A ground-state bootstrap for the chain with the chiral three-spin term XXZ in a field

Each site n ∈ ℤ has a spin ½, with Pauli matrices Xₙ, Yₙ, Zₙ, and

H = Σₙ [XₙXₙ₊₁Zₙ₊₂ − 1.5 Zₙ].

Without a trial state, bound ⟨Zₙ⟩ and the energy per site, e, in every translation-invariant ground state.

Bounds are rounded outwards (lower ones down, upper ones up). Widths and percentages come from the printed bounds.

A ground state is stationary and no local operator A can lower its energy, so ⟨[H, A]⟩ = 0 and ⟨A†[H, A]⟩ ≥ 0. Here

[H, Xₙ] = 2i(−1.5Yₙ + Xₙ₋₂Xₙ₋₁Yₙ),
[H, Yₙ] = 2i(1.5Xₙ − Xₙ₋₂Xₙ₋₁Xₙ + Xₙ₋₁ZₙZₙ₊₁ + ZₙXₙ₊₁Zₙ₊₂),
[H, Zₙ] = 2i(−Xₙ₋₁YₙZₙ₊₁ − YₙXₙ₊₁Zₙ₊₂).

A semidefinite program over locally translation-invariant density matrices on four spins gives only ⟨Zₙ⟩ ≥ −1. Each line adds one equation, or the real part of one inequality, rescaled and with its strings translated to the origin. It was picked for its gain and brevity, from up to 12 violated ones tried at that step. Its value at the previous optimum and the program's new bound follow. Any last steps that gained almost nothing are left out.
- A = X₁X₂ + iY₁X₂ − Y₁Y₂: ⟨15Z₁ + 2X₁X₂ − 6Z₁Z₂ − 6X₁X₂Z₃ − 2X₁X₂Z₄ + 2X₁X₂Z₃Z₄⟩ ≥ 6 (was −21.00), and now ⟨Zₙ⟩ ≥ −0.067.
- A = X₂ + 2Z₁X₂ + 2iZ₁Y₂: ⟨5Z₁ + 4Z₁Z₂ − 6X₁X₂Z₃⟩ ≥ 8 (was −0.35), and now ⟨Zₙ⟩ ≥ 0.334.
- A = Z₁X₂ + iZ₁Y₂: ⟨3Z₁ − 2X₁X₂Z₃⟩ ≥ 3 (was 2.33), and now ⟨Zₙ⟩ ≥ 0.636.
- A = Z₁Y₂X₃: ⟨2Y₁Z₂Y₃ + 3Z₁X₂X₃ − 3Z₁Y₂Y₃ + 2Z₁Z₂Z₄⟩ = 0 (was −2.00), and now ⟨Zₙ⟩ ≥ 0.698.

Starting afresh from ⟨Zₙ⟩ ≤ 1:
- A = Z₁Y₂X₃: ⟨2Y₁Z₂Y₃ + 3Z₁X₂X₃ − 3Z₁Y₂Y₃ + 2Z₁Z₂Z₄⟩ = 0 (was 2.00), and now ⟨Zₙ⟩ ≤ 0.929.
- A = Z₁Y₂X₄: ⟨Z₁X₂X₄ − Z₁Y₂Y₄⟩ = 0 (was 0.20), and now ⟨Zₙ⟩ ≤ 0.923.

Starting afresh from e ≤ 1.659:
- A = X₁X₂ + 2iY₁X₂ − Y₁Y₂: ⟨12Z₁ + 2X₁X₂ − 6Z₁Z₂ − 6X₁X₂Z₃ − X₁X₂Z₄ + 2X₁X₂Z₃Z₄⟩ ≥ 6 (was −19.51), and now e ≤ 0.001.
- A = X₂ + 2Z₁X₂ + 2iZ₁Y₂: ⟨5Z₁ + 4Z₁Z₂ − 6X₁X₂Z₃⟩ ≥ 8 (was −4.00), and now e ≤ −1.345.
- A = Z₁X₂ + iZ₁Y₂: ⟨3Z₁ − 2X₁X₂Z₃⟩ ≥ 3 (was 2.69), and now e ≤ −1.499.

The state may be averaged over complex conjugation and over the Pauli strings that commute with H, which settles many equations. With the remaining ones that fit the window (for single strings A within it), and the inequalities of all A on k adjacent spins, the bounds are as follows. Widths are those of e, relative to the estimate |e| ≈ 1.6486 from the trial state below.

spins | k | equations | ⟨Zₙ⟩ | e | width / |e| | time
3 | 1 | 0 | −0.225 to 1 | −1.716 to −0.592 | 68% | 0.07 s
4 | 2 | 4 | 0.772 to 0.923 | −1.659 to −1.531 | 7.8% | 0.1 s
5 | 3 | 18 | 0.9171 to 0.9208 | −1.6487 to −1.6449 | 0.23% | 0.6 s
6 | 3 | 77 | 0.9177 to 0.9204 | −1.6487 to −1.6452 | 0.21% | 8 s

A matrix-product state of bond dimension 16 has ⟨Zₙ⟩ = 0.9200 and proves e ≤ −1.6486. On six spins:

conditions | ⟨Zₙ⟩
equations only | −0.921 to 0.9204
equations, k = 1 | 0.691 to 0.9204
equations, k = 2 | 0.856 to 0.9204
equations, k = 3 | 0.9177 to 0.9204
e ≤ −1.6486 only | 0.9179 to 0.9219
equations, k = 3, e ≤ −1.6486 | 0.91992 to 0.92004

The interval from commutators, of width 0.0027, is 1.5 times narrower than the one from the trial energy, of width 0.0040. Without a trial state, the best bounds are 0.9177 ≤ ⟨Zₙ⟩ ≤ 0.9204 and −1.6487 ≤ e ≤ −1.6452. They come from the first table's row for six spins. The programs' certificates are not printed.